Weighted Anderson clusters for the spin-½ Heisenberg distorted diamond chain

Each cell n ∈ ℤ has spins aₙ, bₙ and cₙ of length ½ (ħ = 1), and

H = Σₙ [aₙ·bₙ + cₙ·aₙ₊₁ + 0.75 bₙ·cₙ + 2 (aₙ·cₙ + bₙ·aₙ₊₁)].

Bound the ground-state energy per cell, e, by sharing each coupling among its copies in a finite cluster, equally and then optimally.

Gaps come from the printed, rounded bounds.

If the translates of K add up to H, then e is at least K's lowest level. All bounds are verified and rounded outwards. On the consecutive sites a₁, b₁, c₁, a₂ (written a₁…a₂), equal shares give

K = a₁·b₁ + c₁·a₂ + (3/4) b₁·c₁ + 2 (a₁·c₁ + b₁·a₂).

For total spin 0, with a₁ + b₁ of length 0 or 1, the matrix is [[−3/2, −13√3/16], [−13√3/16, −15/8]]. The sectors of K begin at −(27 + 2√129)/16 ≈ −3.1072 for total spin 0 (2 multiplets), −1.3125 for 1 (3) and 1.6875 for 2 (1). So e ≥ −3.108.

On a₁…c₂, equal shares give

K = (1/2) (a₁·b₁ + a₂·b₂) + c₁·a₂ + (3/8) (b₁·c₁ + b₂·c₂) + a₁·c₁ + a₂·c₂ + 2 b₁·a₂.

The sectors of K begin at −2.669 for total spin 0 (5 multiplets), −2.441 for 1 (9), −1.398 for 2 (5) and 1.6875 for 3 (1). So e ≥ −2.669.

The lowest multiplet has ⟨a₁·b₁⟩ = −0.21 and ⟨a₂·b₂⟩ = 0.10; ⟨b₁·c₁⟩ = 0.16 and ⟨b₂·c₂⟩ = −0.73; ⟨a₁·c₁⟩ = −0.70 and ⟨a₂·c₂⟩ = −0.12. To first order, moving part of a positive coupling to a copy with a higher mean raises the level, though the joint optimum need not follow this for every copy. Optimizing and rounding gives

K = −0.064 a₁·b₁ + 1.064 a₂·b₂ + c₁·a₂ + 0.162 b₁·c₁ + 0.588 b₂·c₂ + 0.047 a₁·c₁ + 1.953 a₂·c₂ + 2 b₁·a₂.

The sectors of K begin at −2.1730 for total spin 0, −2.1728 for 1, −2.1724 for 2 and 1.6875 for 3. So e ≥ −2.173.

Matrix-product states of bond dimension χ give e ≤ −1.817 (χ = 2), −2.1334 (χ = 4) and −2.1336 (χ = 8 to 48). For 13 of the 29 clusters tried, picked by their results, the table has the lower bound with equal shares, that level's total spin, and the bound with optimized shares. A gap is the distance to −2.1336 as a fraction of |e| ≈ 2.1336.

cluster | spins | states | equal shares | total spin | gap | optimized | gap | time
a₁…a₂ | 4 | 16 | −3.108 | 0 | 46% | −3.108 | 46% | 0.01 s
b₁…c₂ | 5 | 32 | −2.177 | 3/2 | 2.0% | −2.177 | 2.0% | 0.01 s
a₁…c₂ | 6 | 64 | −2.669 | 0 | 25% | −2.173 | 1.8% | 0.03 s
a₁…a₃ | 7 | 128 | −2.591 | ½ | 21% | −2.173 | 1.8% | 0.03 s
b₁…c₃ | 8 | 256 | −2.155 | 2 | 1.0% | −2.152 | 0.86% | 0.08 s
a₁…c₃ | 9 | 512 | −2.417 | ½ | 13% | −2.151 | 0.82% | 0.1 s
a₁…a₄ | 10 | 1024 | −2.434 | 1 | 14% | −2.151 | 0.82% | 0.4 s
b₁…c₄ | 11 | 2048 | −2.147 | 5/2 | 0.63% | −2.1436 | 0.47% | 1 s
a₁…c₄ | 12 | 4096 | −2.328 | 1 | 9.1% | −2.1433 | 0.45% | 3 s
b₁…a₅ | 12 | 4096 | −2.328 | 1 | 9.1% | −2.1433 | 0.45% | 5 s
c₁…b₅ | 12 | 4096 | −2.419 | 2 | 13% | −2.151 | 0.82% | 7 s
a₁…a₅ | 13 | 8192 | −2.359 | 3/2 | 11% | −2.1432 | 0.45% | 7 s
b₁…c₅ | 14 | 16384 | −2.151 | 1 | 0.82% | −2.1400 (unconverged) | 0.30% | 9 s

So −2.1400 ≤ e ≤ −2.1336. The lower bound comes from the row b₁…c₅, by a separate certificate that is not printed. The cluster c₁…b₅, which cuts b₁·c₁, a₁·c₁, b₁·a₂ on the left and b₅·c₅, a₅·c₅, b₅·a₆ on the right, leaves an optimized gap of 0.0174, which is 1.8 times the 0.0097 of a₁…c₄, which cuts c₀·a₁, b₀·a₁ on the left and c₄·a₅, b₄·a₅ on the right. On b₁…c₄ optimizing gains 0.0034. With the rest kept equal, reweighting aₙ·bₙ and cₙ·aₙ₊₁ alone recovers 15% of the unrounded gain; bₙ·cₙ alone, 4%; aₙ·cₙ and bₙ·aₙ₊₁ alone, 31% (separate gains need not add up).

On a₁…a₅, the rounded shares below, listed from left to right, prove e ≥ −2.145. This cluster's −2.1432 in the table above uses the shares before rounding. At the optimum, some state of the lowest level gives all copies of a term one mean. The means are uncertified.

term | copies' means at equal shares | new shares | common mean at the optimum | trial state
aₙ·bₙ | −0.17, −0.19, −0.20, −0.15 | −0.03, 0.33, 0.5, 0.2 | −0.216 | −0.206
cₙ·aₙ₊₁ | −0.15, −0.20, −0.19, −0.17 | 0.19, 0.51, 0.33, −0.03 | −0.216 | −0.206
bₙ·cₙ | 0.14, 0.20, 0.20, 0.14 | −0.06, 0.43, 0.42, −0.04 | 0.210 | 0.207
aₙ·cₙ | −0.71, −0.47, −0.47, −0.48 | 0.02, 0.53, 0.92, 0.53 | −0.467 | −0.469
bₙ·aₙ₊₁ | −0.48, −0.47, −0.47, −0.71 | 0.53, 0.92, 0.53, 0.02 | −0.467 | −0.469

Periodic rings have the uncertified energies per cell −2.1385 for 3 cells (inside [−2.1400, −2.1336]), −2.1345 for 4 (inside) and −2.1338 for 5 (inside).

With coupling J on aₙ·cₙ and bₙ·aₙ₊₁, the cluster a₁…c₂ has these rounded best shares. The upper bounds use χ ≤ 16.

J | equal-share bound | shares of aₙ·bₙ | bₙ·cₙ | aₙ·cₙ | e ≥ | e ≤
0.5 | −1.445 | 0.25, 0.75 | 0.625, 0.125 | 0.25, 0.25 | −1.128 | −1.099
1 | −1.6875 | 0, 1 | 0.375, 0.375 | 0, 1 | −1.3125 | −1.266
3 | −3.799 | 0, 1 | 0.25, 0.5 | 0, 3 | −3.130 | −3.094
4 | −4.958 | 0, 1 | 0.25, 0.5 | 0, 4 | −4.107 | −4.076